# Aronszajn's intermediate Hamiltonians, which keep a few squares of a positive perturbation: 5 electrons in 4 orbitals of ZnCH₃

ZnCH₃. Bond lengths in Å: Zn–C 1.96. We keep 5 electrons in 4 localized ROHF/def2-SVP orbitals of the doublet, and freeze the other 34. Filled in the mean field: 1 = d(Zn), 2 = σ(Zn–C). Half filled: 3 = sp(Zn). Empty: 4 = σ*(Zn–C). The exchange integrals (pq|pq) listed below are rounded up, to keep the repulsion positive.

H = Σ h_pq E_pq + ½ Σ (pq|rs) (E_pq E_rs − δ_qr E_ps), where E_pq = a†_p↑ a_q↑ + a†_p↓ a_q↓. It is defined by these rounded integrals, in units of 10 millihartree, with h_pq = h_qp and (pq|rs) = (qp|rs) = (rs|pq). Any others are zero.
h11 = −305, h22 = −197, h33 = −150, h44 = −128, h24 = −11, h34 = −10
(11|11) = 114, (11|22) = 38, (11|33) = 38, (11|44) = 38, (22|22) = 50, (22|33) = 27, (22|44) = 42, (33|33) = 32, (33|44) = 28, (44|44) = 38
(23|23) = 5, (24|24) = 8, (34|34) = 5
(11|23) = 3, (11|24) = 7, (22|23) = −8, (22|24) = −5, (22|34) = 7, (33|23) = 2, (33|34) = −3, (44|23) = −5, (44|24) = −4, (44|34) = 4
(23|24) = 4, (23|34) = −4, (24|34) = −3

Proved bounds are rounded outwards, and the gaps between them come from the printed numbers. Means, estimates and other approximate numbers below are rounded one at a time, so a list of them can miss its exact total in the last digit, and one that shows as zero may just be small.

Let E be the lowest energy of 5 electrons in a doublet. The plan is to write H = B + V, where B's spectrum is known and V is positive, and then to keep just enough of V. We use the whole space to decide what to keep. But the proof needs V's action on only a few states, so it also works when there are infinitely many, provided that B has only finitely many levels, and no continuum, below E. Write n1 = E_11, T12 = E_12 + E_21 and so on.

## A trial state

H is small enough to diagonalize numerically, so we use the ground state and its energy to choose a short trial state, allowing up to nine configurations and 30 determinants in all. For an upper bound, mix these configurations, where |22↑0⟩ means a†_1↑ a†_1↓ a†_2↑ a†_2↓ a†_3↑ acting on the vacuum, and so on:
φ1 = |22↑0⟩
φ2 = |20↑2⟩
φ3 = |2↑↑↓⟩ − 2|2↑↓↑⟩ + |2↓↑↑⟩
φ4 = |202↑⟩
φ5 = |2↑02⟩
φ6 = |2↑20⟩
The determinant |22↑0⟩ has the energy −2·305 − 2·197 − 150 + 114 + 50 + 4·38 + 2·38 + 2·27 − 5 = −713. By the Slater–Condon rules, the lower triangle of ⟨φi|H + 713|φj⟩ is
φ1: 0
φ2: 8, 128
φ3: 12, −12, 384
φ4: −4, 9, −18, 100
φ5: 3, −1, 3, 4, 106
φ6: 0, 3, −30, 7, 5, 29
Take ψ = 100 φ1 − 7 φ2 − 3 φ3 + 4 φ4 − 3 φ5 − 3 φ6. Then ⟨ψ|H + 713|ψ⟩ = −12009 and ⟨ψ|ψ⟩ = 10137, so E ≤ −713 − 12009/10137 ≤ −714.18.

## Choosing the solvable part

Taking V to be the whole repulsion would leave a lowest energy of about −1161, which is far too low. So put only the repulsion of the density's fluctuation into V. That is ½ Σ (pq|rs) δE_pq δE_rs, with each δE measured from its mean in φ1, and an exact Cholesky factorization shows that it is a sum of squares. What it leaves of H is
−626 − 20 n1 − 25.5 n2 − 9 n3 + 34.5 n4 − 3.5 T23 − 0.5 T24 − 1.5 T34
Squaring a_p ± a_q and its adjoint bounds each ±T_pq by n_p + n_q, by 4 − n_p − n_q, and so by 2. Use the first if φ1 has fewer than two electrons in p and q, the second if it has more, and otherwise 2. Putting those squares into V too leaves
B = −641 − 20 n1 − 22 n2 − 7 n3 + 33 n4

From here on, measure energies from −713, so that the upper bound from ψ is −1.18. With the occupations written in a row, the lowest of B's 20 doublet levels are
−19 for 2210, −6 for 1220, −4 for 2120, 21 for 2201, 34 for 1211 (two states), 36 for 2111 (two states)
Each square that we keep will have rank one, so adding it to B can lift only one level past a given energy. So a tight bound needs a square for each level of B below E. If no level lies between E and the energy of ψ, that is three squares.

## Keeping one square

Since V = H − B is positive, the Cauchy–Schwarz inequality gives V ≥ V|ψ⟩⟨ψ|V/⟨ψ|V|ψ⟩. More generally, for several states u,
V ≥ Σ V|u_j⟩ (S⁻¹)_jk ⟨u_k|V, with S_jk = ⟨u_j|V|u_k⟩,
because the difference is (1 − R)† V (1 − R), for R = Σ |u_j⟩ (S⁻¹)_jk ⟨u_k|V. Call B plus the right-hand side H′. It acts on each u just as H does, so it is best to start with a good trial state.
For the normalized ψ, V has a mean of about 16.8, and Vψ has a length of about 19.3, with 85% of its weight on 2210, 9.8% on 2012, 2.8% on 2111 and 1.6% on 2021, leaving out any smaller parts.

The lowest levels of H′ are now about −6.00, −4.01 and −1.20. In its lowest state, the part of V that has been left out has a mean of about 52.00.

## The second square

Let w be the lowest state of H′, normalized, and V′ the part of V that is left out. Adding a state χ to the u raises the energy of w by ⟨χ|V′|w⟩²/⟨χ|V′|χ⟩, but the lowest level can't rise past the present second one. For each new square, we evaluate that formula for every configuration of up to six determinants that the u don't already span. The leading candidates are those in the top three, either by that formula or by their weight in w. Here are the leading candidates out of 20 configurations, with computed values.

|22↑0⟩: weight 0.000 in w, raises its energy by 0.00, new lowest level −6.00
|220↑⟩: weight 0.000 in w, raises its energy by 0.00, new lowest level −6.00
|↑220⟩: weight 1.000 in w, raises its energy by 52.00, new lowest level −4.01
2|↑↑2↓⟩ − |↑↓2↑⟩ − |↓↑2↑⟩: weight 0.000 in w, raises its energy by 0.59, new lowest level −5.74
|↑022⟩: weight 0.000 in w, raises its energy by 0.89, new lowest level −5.47

Take χ1 = |↑220⟩. For the normalized χ1, V has a mean of about 52.0, and Vχ1 has a length of about 53.7, with 94% of its weight on 1220, 2.2% on 1022 and 1.7% on 1121, leaving out any smaller parts.

The lowest levels of H′ are now about −4.01, −1.20 and 21.02. In its lowest state, the part of V that has been left out has a mean of about 33.01.

## The third square

|22↑0⟩: weight 0.004 in w, raises its energy by 0.11, new lowest level −3.94
|2↑20⟩: weight 0.996 in w, raises its energy by 33.01, new lowest level −1.21
|2↑↓↑⟩ − |2↓↑↑⟩: weight 0.000 in w, raises its energy by 3.34, new lowest level −2.24
2|2↑↑↓⟩ − |2↑↓↑⟩ − |2↓↑↑⟩: weight 0.000 in w, raises its energy by 1.67, new lowest level −3.12

Take χ2 = |2↑20⟩. For the normalized χ2, V has a mean of about 33.0, and Vχ2 has a length of about 36.6, with 81% of its weight on 2120, 11% on 2111, 3.7% on 2021 and 1.9% on 2102, leaving out any smaller parts.

The lowest levels of H′ are now about −1.21, 18.33 and 23.31. In its lowest state, the part of V that has been left out has a mean of about 0.02.
The lowest level is now within about 12% of the upper bound, which is our rule for stopping.

## Proving the bound

Completing squares in two different orders shows that the number of levels of H′ below L is the number of levels of B below L, less the number of negative eigenvalues of the Weinstein–Aronszajn matrix
W_jk = S_jk + ⟨u_j|V (B − L)⁻¹ V|u_k⟩.
Take L = −1.21, which has three levels of B below it. With the states as written, and not normalized, the lower triangle of W is about
ψ: −57.8
χ1: 0, −510
χ2: 69.1, 0, −351
Gaussian elimination in exact arithmetic, on the unrounded matrix, gives pivots of about −58, −510 and −268, of which three are negative. So H′ has no level below L, and E ≥ −713 − 1.21 = −714.21.

## Result

So −714.21 ≤ E ≤ −714.18 is proved for this Hamiltonian. The window is 0.03 wide (about 0.30 millihartree), against the 1.18 by which the upper bound lies below the mean-field determinant. Diagonalizing in floating point gives E ≈ −714.20, which isn't part of the proof.

# The same method for 5 electrons in 4 orbitals of HOCH₂···Cl···SiH₃ with Cl 1.88 Å from C and 3.33 Å from Si

The reacting complex HOCH₂···Cl···SiH₃, with Cl 1.88 Å from C and 3.33 Å from Si, in a straight line. We keep 5 electrons in 4 localized ROHF/6-31G orbitals of the doublet, and freeze the other 46. Filled in the mean field: 1 = σ(Cl–C), 2 = p(Cl). Half filled: 3 = sp(Si). Empty: 4 = σ*(Cl–C). The exchange integrals (pq|pq) listed below are rounded up, to keep the repulsion positive.

H = Σ h_pq E_pq + ½ Σ (pq|rs) (E_pq E_rs − δ_qr E_ps), where E_pq = a†_p↑ a_q↑ + a†_p↓ a_q↓. It is defined by these rounded integrals, in millihartree, with h_pq = h_qp and (pq|rs) = (qp|rs) = (rs|pq). Any others are zero.
h11 = −2251, h22 = −1995, h33 = −1008, h44 = −1508, h12 = 4, h13 = −21, h14 = −214, h34 = 75
(11|11) = 560, (11|22) = 423, (11|33) = 159, (11|44) = 500, (22|22) = 525, (22|33) = 185, (22|44) = 367, (33|33) = 396, (33|44) = 157, (44|44) = 513
(12|12) = 28, (13|13) = 5, (14|14) = 134, (23|23) = 1, (24|24) = 15, (34|34) = 9
(11|12) = −2, (11|13) = 26, (11|14) = 7, (11|34) = −33, (22|12) = −1, (22|13) = 6, (22|14) = 98, (22|34) = −12, (33|13) = −19, (33|14) = 27, (33|34) = 29, (44|12) = −1, (44|13) = 27, (44|14) = −54, (44|34) = −38
(12|23) = −2, (12|24) = 18, (13|14) = −13, (13|34) = −5, (14|34) = 16, (23|24) = −1

Let E be the lowest energy of 5 electrons in a doublet.

## A trial state

H is small enough to diagonalize numerically, so we use the ground state and its energy to choose a short trial state, allowing up to nine configurations and 30 determinants in all. For an upper bound, mix these configurations, where |22↑0⟩ means a†_1↑ a†_1↓ a†_2↑ a†_2↓ a†_3↑ acting on the vacuum, and so on:
φ1 = |22↑0⟩
φ2 = |02↑2⟩
φ3 = |↑202⟩
φ4 = |022↑⟩
φ5 = |↑2↑↓⟩ + |↑2↓↑⟩ − 2|↓2↑↑⟩
The determinant |22↑0⟩ has the energy −2·2251 − 2·1995 − 1008 + 560 + 525 + 4·423 + 2·159 + 2·185 − 2·28 − 5 − 1 = −6097. By the Slater–Condon rules, the lower triangle of ⟨φi|H + 6097|φj⟩ is
φ1: 0
φ2: 134, 1233
φ3: −16, 31, 1000
φ4: 13, −43, 5, 1266
φ5: −9, 189, 39, 3, 3885
Take ψ = 100 φ1 − 11 φ2 + 2 φ3 − φ4 + φ5. Then ⟨ψ|H + 6097|ψ⟩ = −153594 and ⟨ψ|ψ⟩ = 10132, so E ≤ −6097 − 153594/10132 ≤ −6112.1.

## Choosing the solvable part

Taking V to be the whole repulsion would leave a lowest energy of about −10071, which is far too low. So put only the repulsion of the density's fluctuation into V. That is ½ Σ (pq|rs) δE_pq δE_rs, with each δE measured from its mean in φ1, and an exact Cholesky factorization shows that it is a sum of squares. What it leaves of H is
−4748 − 489.5 n1 − 198.5 n2 − 129.5 n3 + 47.5 n4 − 0.5 T12 + 13.5 T13 + 40 T14 + 25.5 T34
Squaring a_p ± a_q and its adjoint bounds each ±T_pq by n_p + n_q, by 4 − n_p − n_q, and so by 2. Use the first if φ1 has fewer than two electrons in p and q, the second if it has more, and otherwise 2. Putting those squares into V too leaves
B = −4884 − 475.5 n1 − 198 n2 − 141.5 n3 + 22 n4

From here on, measure energies from −6097, so that the upper bound from ψ is −15.1. With the occupations written in a row, the lowest of B's 20 doublet levels are
−275.5 for 2210, −219 for 2120, −112 for 2201, −55.5 for 2111 (two states), 1 for 2021, 58.5 for 1220, 108 for 2102
Each square that we keep will have rank one, so adding it to B can lift only one level past a given energy. So a tight bound needs a square for each level of B below E. If no level lies between E and the energy of ψ, that is five squares.

## Keeping one square

For the normalized ψ, V has a mean of about 248, and Vψ has a length of about 271, with 91% of its weight on 2210 and 8.7% on 0212, leaving out any smaller parts.

The lowest levels of H′ are now about −219.0, −112.0 and −55.5. In its lowest state, the part of V that has been left out has a mean of about 572.0.

## The second square

Here are the leading candidates out of 20 configurations, with computed values.

|22↑0⟩: weight 0.000 in w, raises its energy by 0.0, new lowest level −219.0
|220↑⟩: weight 0.000 in w, raises its energy by 0.0, new lowest level −219.0
|2↑20⟩: weight 1.000 in w, raises its energy by 572.0, new lowest level −112.0
|↑↓2↑⟩ − |↓↑2↑⟩: weight 0.000 in w, raises its energy by 5.5, new lowest level −216.7
|0↑22⟩: weight 0.000 in w, raises its energy by 19.9, new lowest level −209.0

Take χ1 = |2↑20⟩. For the normalized χ1, V has a mean of about 572, and Vχ1 has a length of about 597, with 92% of its weight on 2120, 5.0% on 0122 and 2.1% on 1121, leaving out any smaller parts.

The lowest levels of H′ are now about −112.0, −57.7 and −55.5. In its lowest state, the part of V that has been left out has a mean of about 515.0.

## The third square

|22↑0⟩: weight 0.000 in w, raises its energy by 0.2, new lowest level −111.9
|220↑⟩: weight 1.000 in w, raises its energy by 515.0, new lowest level −57.7
|2↑↓↑⟩ − |2↓↑↑⟩: weight 0.000 in w, raises its energy by 0.0, new lowest level −112.0
|↑2↓↑⟩ − |↓2↑↑⟩: weight 0.000 in w, raises its energy by 9.7, new lowest level −107.4
|↑202⟩: weight 0.000 in w, raises its energy by 11.2, new lowest level −107.0

Take χ2 = |220↑⟩. For the normalized χ2, V has a mean of about 515, and Vχ2 has a length of about 525, with 96% of its weight on 2201 and 2.5% on 1202, leaving out any smaller parts.

The lowest levels of H′ are now about −57.7, −55.5 and −16.2. In its lowest state, the part of V that has been left out has a mean of about 391.9.

## The fourth square

|2↑↓↑⟩ − |2↓↑↑⟩: weight 0.264 in w, raises its energy by 97.1, new lowest level −57.2
2|2↑↑↓⟩ − |2↑↓↑⟩ − |2↓↑↑⟩: weight 0.717 in w, raises its energy by 288.2, new lowest level −56.1
2|↑↑2↓⟩ − |↑↓2↑⟩ − |↓↑2↑⟩: weight 0.000 in w, raises its energy by 0.1, new lowest level −57.7
2|↑↑↓2⟩ − |↑↓↑2⟩ − |↓↑↑2⟩: weight 0.000 in w, raises its energy by 23.4, new lowest level −56.1

Take χ3 = 2|2↑↑↓⟩ − |2↑↓↑⟩ − |2↓↑↑⟩. For the normalized χ3, V has a mean of about 417, and Vχ3 has a length of about 449, with 86% of its weight on 2111 and 12% on 1112, leaving out any smaller parts.

The lowest levels of H′ are now about −56.1, −16.2 and 1.0. In its lowest state, the part of V that has been left out has a mean of about 390.3.

## The fifth square

|2↑↓↑⟩ − |2↓↑↑⟩: weight 0.994 in w, raises its energy by 390.3, new lowest level −16.2
|↑↓2↑⟩ − |↓↑2↑⟩: weight 0.000 in w, raises its energy by 0.3, new lowest level −56.0
2|↑↑2↓⟩ − |↑↓2↑⟩ − |↓↑2↑⟩: weight 0.000 in w, raises its energy by 0.2, new lowest level −56.1
|↑↓↑2⟩ − |↓↑↑2⟩: weight 0.000 in w, raises its energy by 13.8, new lowest level −49.6
2|↑↑↓2⟩ − |↑↓↑2⟩ − |↓↑↑2⟩: weight 0.000 in w, raises its energy by 25.5, new lowest level −44.3

Take χ4 = |2↑↓↑⟩ − |2↓↑↑⟩. For the normalized χ4, V has a mean of about 395, and Vχ4 has a length of about 422, with 87% of its weight on 2111 and 12% on 1112, leaving out any smaller parts.

The lowest levels of H′ are now about −16.2, 1.0 and 58.5. In its lowest state, the part of V that has been left out has a mean of about 6.0.
The lowest level is now within about 12% of the upper bound, which is our rule for stopping.

## Proving the bound

Take L = −16.3, which has five levels of B below it. With the states as written, and not normalized, the lower triangle of W is about
ψ: −696
χ1: −2.59, −1072
χ2: 20.0, −0.0668, −2225
χ3: 11.0, −1471, 0, −23744
χ4: 4.92, 482, 0, −304, −7061
Gaussian elimination in exact arithmetic, on the unrounded matrix, gives pivots of about −696, −1072, −2224, −21726 and −6802, of which five are negative. So H′ has no level below L, and E ≥ −6097 − 16.3 = −6113.3.

## Result

So −6113.3 ≤ E ≤ −6112.1 is proved for this Hamiltonian. The window is 1.2 millihartree wide, against the 15.1 by which the upper bound lies below the mean-field determinant. Diagonalizing in floating point gives E ≈ −6112.4, which isn't part of the proof.